Ten impenetrable particles of unequal masses

Point particles of masses 1, 3, 3, 1, 1, 6, 1, 3, 1 and 6 keep that order in a hard box of length 1. H = −Σ(1/mᵢ)∂ᵢ², and ψ vanishes at every contact, so this is a billiard in a 10-simplex. Bound its ground energy E, in units of π².

Bounds are rounded outwards (lower ones down, upper ones up). Percentages come from the printed bounds.

Equal masses m are free fermions with E = 385/m, and adding mass lowers E, so 385/6 ≤ E ≤ 385.

Let s₀, …, s₁₀ be the gaps. Their product φ is positive, and its local energy Hφ/φ, whose minimum is a lower bound (Barta), is 2/(s₀s₁) + 2/(3s₁s₂) + 2/(3s₂s₃) + 2/(s₃s₄) + 2/(s₄s₅) + 1/(3s₅s₆) + 2/(s₆s₇) + 2/(3s₇s₈) + 2/(s₈s₉) + 1/(3s₉s₁₀). Apply AM–GM with the weights (8, 3, 4, 6, 7, 2, 8, 2, 7, 3)/50. The resulting monomial is least at s = (8, 11, 7, 10, 13, 9, 10, 10, 9, 10, 3)/100, so π²E ≥ 8×50³/(3³·6⁸·7²¹·8²⁴·9²¹·10⁴⁰·11¹¹·12⁶·13¹³·18³)^(1/50), or E ≥ 137.9.

Dropping the kinetic energy of every (k + 1)-th particle turns it into a wall that may stand anywhere. A block between walls costs e/length², and by Hölder the blocks together cost at least (Σ∛e)³. Unequal blocks are triangles and tetrahedra, certified by finite elements. Their e and all cube roots are rounded down.

k | frozen particles | blocks' masses and e | cost
1 | 1, 3, 5, 7, 9 | (3) 1/3; (1) 1; (6) 1/6; (3) 1/3; (6) 1/6 | (0.693 + 1 + 0.550 + 0.693 + 0.550)³ ≥ 42.36
1 | 2, 4, 6, 8, 10 | (1) 1; (3) 1/3; (1) 1; (1) 1; (1) 1 | (1 + 0.693 + 1 + 1 + 1)³ ≥ 103.3
2 | 1, 4, 7, 10 | (3, 3) 5/3; (1, 6) 2.475; (3, 1) 3.111 | (1.185 + 1.352 + 1.459)³ ≥ 63.80
2 | 2, 5, 8 | (1) 1; (3, 1) 3.111; (6, 1) 2.475; (1, 6) 2.475 | (1 + 1.459 + 1.352 + 1.352)³ ≥ 137.6
2 | 3, 6, 9 | (1, 3) 3.111; (1, 1) 5; (1, 3) 3.111; (6) 1/6 | (1.459 + 1.709 + 1.459 + 0.550)³ ≥ 138.7
3 | 1, 5, 9 | (3, 3, 1) 7.330; (6, 1, 3) 5.925; (6) 1/6 | (1.942 + 1.809 + 0.550)³ ≥ 79.56
3 | 2, 6, 10 | (1) 1; (3, 1, 1) 10.12; (1, 3, 1) 10.83 | (1 + 2.163 + 2.212)³ ≥ 155.2
3 | 3, 7 | (1, 3) 3.111; (1, 1, 6) 8.718; (3, 1, 6) 5.925 | (1.459 + 2.058 + 1.809)³ ≥ 151.0
3 | 4, 8 | (1, 3, 3) 7.330; (1, 6, 1) 9.806; (1, 6) 2.475 | (1.942 + 2.140 + 1.352)³ ≥ 160.4

Each particle moves in k of its k + 1 rows, so E ≥ 42.36 + 103.3 ≥ 145.6, E ≥ (63.80 + 137.6 + 138.7)/2 ≥ 170.0 and E ≥ (79.56 + 155.2 + 151.0 + 160.4)/3 ≥ 182.0. From above, try Πsᵃ, with a power a for each gap.

gap | adjacent Σ1/m | a | Σ(1/m)/(2a − 1) | mean s
s₀ | 1 | 3/2 | 1/2 | 4/43 = 0.093
s₁ | 1 + 1/3 = 4/3 | 3/2 | 2/3 | 4/43 = 0.093
s₂ | 1/3 + 1/3 = 2/3 | 5/4 | 4/9 | 3.5/43 = 0.081
s₃ | 1/3 + 1 = 4/3 | 3/2 | 2/3 | 4/43 = 0.093
s₄ | 1 + 1 = 2 | 7/4 | 4/5 | 4.5/43 = 0.105
s₅ | 1 + 1/6 = 7/6 | 3/2 | 7/12 | 4/43 = 0.093
s₆ | 1/6 + 1 = 7/6 | 3/2 | 7/12 | 4/43 = 0.093
s₇ | 1 + 1/3 = 4/3 | 3/2 | 2/3 | 4/43 = 0.093
s₈ | 1/3 + 1 = 4/3 | 3/2 | 2/3 | 4/43 = 0.093
s₉ | 1 + 1/6 = 7/6 | 3/2 | 7/12 | 4/43 = 0.093
s₁₀ | 1/6 | 1 | 1/6 | 3/43 = 0.070

With Σ(2a + 1) = 43 and the fourth column's sum, Dirichlet's integral gives π²E ≤ 42×41×(1139/180)/4. A polynomial factor improves on it:

degree | terms | E ≤ | excess over 182.0 | time
0 | 1 | 276.1 | 52% | 10 ms
1 | 11 | 269.7 | 48% | 10 ms
2 | 66 | 249.0 | 37% | 30 ms
3 | 286 | 242.6 | 33% | 0.3 s

So 182.0 ≤ E ≤ 242.6, where the lower bound is that of k = 3. The last trial state has the mean gaps (0.088, 0.096, 0.079, 0.098, 0.112, 0.094, 0.093, 0.097, 0.097, 0.093, 0.053).